Ground-state bootstrap of a chain of quartic oscillators

On the whole of ℝ³, with ħ = 1, H = ½(p_x² + p_y² + p_z²) + V and
  V = 0.5(x² + y² + z²) + 0.25(x⁴ + y⁴ + z⁴) + 0.5[(x − y)² + (y − z)²] + (x + y + z).
Bound the ground energy E₀ on both sides.

Bounds, including derived ones, are rounded outwards (lower ones down, upper ones up). Widths and growth factors come from the printed numbers, and keep two significant digits.

Expanded, V = 0.25x⁴ + 0.25y⁴ + 0.25z⁴ + x² − xy + 1.5y² − yz + z² + x + y + z. The ground state is invariant under (x, z) → (z, x). The partial derivatives of V are
  V_x = x³ + 2x − y + 1
  V_y = y³ − x + 3y − z + 1
  V_z = z³ − y + 2z + 1
Stationarity, ⟨[H, O]⟩ = 0, gives
  O = xp_x: ⟨p_x²⟩ = ⟨x⁴⟩ + 2⟨x²⟩ − ⟨xy⟩ + ⟨x⟩
  O = yp_y: ⟨p_y²⟩ = ⟨y⁴⟩ − ⟨xy⟩ + 3⟨y²⟩ − ⟨yz⟩ + ⟨y⟩
  O = p_x: ⟨x³⟩ + 2⟨x⟩ − ⟨y⟩ + 1 = 0
  O = p_y: ⟨y³⟩ − ⟨x⟩ + 3⟨y⟩ − ⟨z⟩ + 1 = 0
  O = xp_y − yp_x: −⟨x³y⟩ + ⟨xy³⟩ − ⟨x²⟩ + ⟨xy⟩ − ⟨xz⟩ + ⟨y²⟩ + ⟨x⟩ − ⟨y⟩ = 0
So E₀ = ⟨ε⟩, with ε = 0.75x⁴ + 0.75y⁴ + 0.75z⁴ + 2x² − 2xy + 3y² − 2yz + 2z² + 1.5x + 1.5y + 1.5z.

Every state has ⟨O†O⟩ ≥ 0, and the ground state also has ⟨O†[H, O]⟩ ≥ 0, as O cannot lower its energy. For O = ∂_x + W, with a polynomial W, these are ⟨P⟩ ≥ 0 and ⟨N⟩ ≥ 0, where
  P = xV_x + W² − W_x, N = ½V_xx − 2WV_x + 0.5|∇W|², and likewise in the other variables.

From below:
  O = ∂_x + 0.69 + 1.4x − 0.32y − 0.03z − 0.29x² − 0.04y² − 0.01z²: P₁ = 1.0841x⁴ + 0.0232x²y² + 0.0058x²z² + 0.0016y⁴ + 0.0008y²z² + 0.0001z⁴ − 0.812x³ + 0.1856x²y + 0.0174x²z − 0.112xy² − 0.028xz² + 0.0256y³ + 0.0024y²z + 0.0064yz² + 0.0006z³ + 3.5598x² − 1.896xy − 0.084xz + 0.0472y² + 0.0192yz − 0.0129z² + 3.512x − 0.4416y − 0.0414z − 0.9239
  O = ∂_y + 0.7 − 0.31x + 1.7y − 0.31z − 0.04x² − 0.26y² − 0.04z²: P₂ = 0.0016x⁴ + 0.0208x²y² + 0.0032x²z² + 1.0676y⁴ + 0.0208y²z² + 0.0016z⁴ + 0.0248x³ − 0.136x²y + 0.0248x²z + 0.1612xy² + 0.0248xz² − 0.884y³ + 0.1612y²z − 0.136yz² + 0.0248z³ + 0.0401x² − 2.054xy + 0.1922xz + 5.526y² − 2.054yz + 0.0401z² − 0.434x + 3.9y − 0.434z − 1.21
  O = ∂_z + 0.69 − 0.03x − 0.32y + 1.4z − 0.01x² − 0.04y² − 0.29z²: P₃ = 0.0001x⁴ + 0.0008x²y² + 0.0058x²z² + 0.0016y⁴ + 0.0232y²z² + 1.0841z⁴ + 0.0006x³ + 0.0064x²y − 0.028x²z + 0.0024xy² + 0.0174xz² + 0.0256y³ − 0.112y²z + 0.1856yz² − 0.812z³ − 0.0129x² + 0.0192xy − 0.084xz + 0.0472y² − 1.896yz + 3.5598z² − 0.0414x − 0.4416y + 3.512z − 0.9239
  ε − 0.504P₁ − 0.498P₂ − 0.504P₃ + 0.012V_x + 0.006V_y + 0.012V_z = 0.2027664x⁴ − 0.0224544x²y² − 0.00744x²z² + 0.2167224y⁴ − 0.0224544y²z² + 0.2027664z⁴ + 0.4085952x³ − 0.02904x²y − 0.007008x²z − 0.0250392xy² − 0.007008xz² + 0.4204272y³ − 0.0250392y²z − 0.02904yz² + 0.4085952z³ + 0.1923926x² − 0.0312008xy − 0.0110436xz + 0.2004744y² − 0.0312008yz + 0.1923926z² − 0.0150504x − 0.0030672y − 0.0150504z + 1.5638712
This equals 1.558 + vᵀGv, where the positive pivots of G's Gaussian elimination show that it is a sum of squares:
  v = (z², y², x², z, y, x, 1), G = [0.2027664, −0.0112272, −0.00372, 0.2042976, −0.01452, −0.003504, −0.009; −0.0112272, 0.2167224, −0.0112272, −0.0125196, 0.2102136, −0.0125196, −0.003; −0.00372, −0.0112272, 0.2027664, −0.003504, −0.01452, 0.2042976, −0.009; 0.2042976, −0.0125196, −0.003504, 0.2103926, −0.0156004, −0.0055218, −0.0075252; −0.01452, 0.2102136, −0.01452, −0.0156004, 0.2064744, −0.0156004, −0.0015336; −0.003504, −0.0125196, 0.2042976, −0.0055218, −0.0156004, 0.2103926, −0.0075252; −0.009, −0.003, −0.009, −0.0075252, −0.0015336, −0.0075252, 0.0058712], pivots ≈ 0.20, 0.22, 0.20, 0.0045, 0.0024, 0.0034, 0.0027
Hence E₀ ≥ 1.558.

From above:
  O = ∂_x + 2x + 0.04y + 0.03z: N₄ = −4x⁴ − 0.08x³y − 0.06x³z − 6.5x² + 3.84xy − 0.12xz + 0.08y² + 0.06yz − 4x − 0.08y − 0.06z + 3.00125
  O = ∂_y + 0.04x + 2.2y + 0.04z: N₅ = −0.08xy³ − 4.4y⁴ − 0.08y³z + 0.08x² + 4.16xy + 0.16xz − 11.7y² + 4.16yz + 0.08z² − 0.08x − 4.4y − 0.08z + 3.9216
  O = ∂_z + 0.03x + 0.04y + 2z: N₆ = −0.06xz³ − 0.08yz³ − 4z⁴ + 0.06xy − 0.12xz + 0.08y² + 3.84yz − 6.5z² − 0.06x − 0.08y − 4z + 3.00125
  −ε − 0.27N₄ − 0.24N₅ − 0.27N₆ + 0.27V_x + 0.27V_y + 0.27V_z = 0.33x⁴ + 0.0216x³y + 0.0162x³z + 0.0192xy³ + 0.0162xz³ + 0.306y⁴ + 0.0192y³z + 0.0216yz³ + 0.33z⁴ + 0.27x³ + 0.27y³ + 0.27z³ − 0.2642x² − 0.0514xy + 0.0264xz − 0.2352y² − 0.0514yz − 0.2642z² − 0.1146x − 0.1308y − 0.1146z − 1.751859
This is −2.02 plus a sum of squares, whose exact Gram matrix has size 10.
Hence E₀ ≤ 2.02.

Give weight 1 to x, y and z and weight 2 to each momentum. Both conditions, for all O up to a total weight, and stationarity, for products of two such O, form a semidefinite program in the moments. Its least and greatest ⟨H⟩ bound E₀, and its duals are checked exactly. The width between the bounds is relative to the zero-point energy, E₀ − min V ≈ 2.85.

constraints | free moments | lower | upper | width | seconds
⟨V⟩ with position moments only | 21 | −1.1861 | none | — | 0.02
weight 2, without ⟨O†[H, O]⟩ ≥ 0 | 18 | 1.565 | none | — | 0.02
weight 2 (13 operators) | 28 | 1.565 | 1.86 | 0.10 | 0.04
weight 3 (32 operators) | 78 | 1.6641 | 1.6687 | 0.0016 | 0.3
weight 4 (71 operators) | 149 | 1.6653475 | 1.665375 | 9.6×10⁻⁶ | 5
weight 5 (140 operators) | 297 | 1.66535030 | 1.66535031 | 3.5×10⁻⁹ | 62

Trial states give E₀ ≤ 1.700 (Hartree product) and E₀ ≤ 1.66535031 (24 oscillator states a variable). The bootstrap's upper bound passes the first at weight 3.

With constraints left out at weight 3, each bound's distance from the opposite end of the best interval, [1.66535030, 1.66535031], grows by the factor in brackets:

restriction | lower | upper
momenta appear in no product | 1.6601 (×4.2) | 1.84 (×52)
⟨O†O⟩ only without momenta | 0.71 (×760) | 1.756 (×27)
⟨O†[H, O]⟩ ≥ 0 only to weight 2, stationarity kept | 1.565 (×80) | 1.86 (×58)
⟨O†O⟩ only to weight 2 | 1.565 (×80) | 1.83 (×49)
no O of weight 3 acts on x or z | 1.594 (×57) | 1.80 (×40)

The same constraints bound other means. The further columns are uncertified.

mean of | certified at weight 3 | a loose optimum at weight 2, without ⟨O†[H, O]⟩ ≥ 0 | Hartree product state
x | [−0.4946, −0.4930] | −0.47 | −0.50
y | [−0.5006, −0.4993] | −0.48 | −0.51
x² | [0.5213, 0.5235] | 0.53 | 0.52
y² | [0.5008, 0.5025] | 0.50 | 0.49
xy | [0.2823, 0.2840] | 0.27 | 0.25
xz | [0.2509, 0.2529] | 0.24 | 0.25
x⁴ | [0.6537, 0.6601] | 0.55 | 0.64
p_x² | [0.9232, 0.9266] | 0.85 | 0.93

The covariance of x and y is in [0.0347, 0.0379], so they are correlated. O = x − z + 0.07x² + 0.03xy − 0.03yz − 0.07z² − 0.03x³ − 0.01x²y + 0.01yz² + 0.03z³ has zero mean, ⟨O[H, O]⟩ ≤ 0.7633 and ⟨O²⟩ ≥ 0.4145, so E₁ − E₀ ≤ 1.842 (diagonalization gives 1.534). The harmonic approximation min V + ½Σω, with min V ≈ −1.18606 and ω ≈ 1.5481, 1.8430, 2.3231, gives 1.67104, which is provably too high.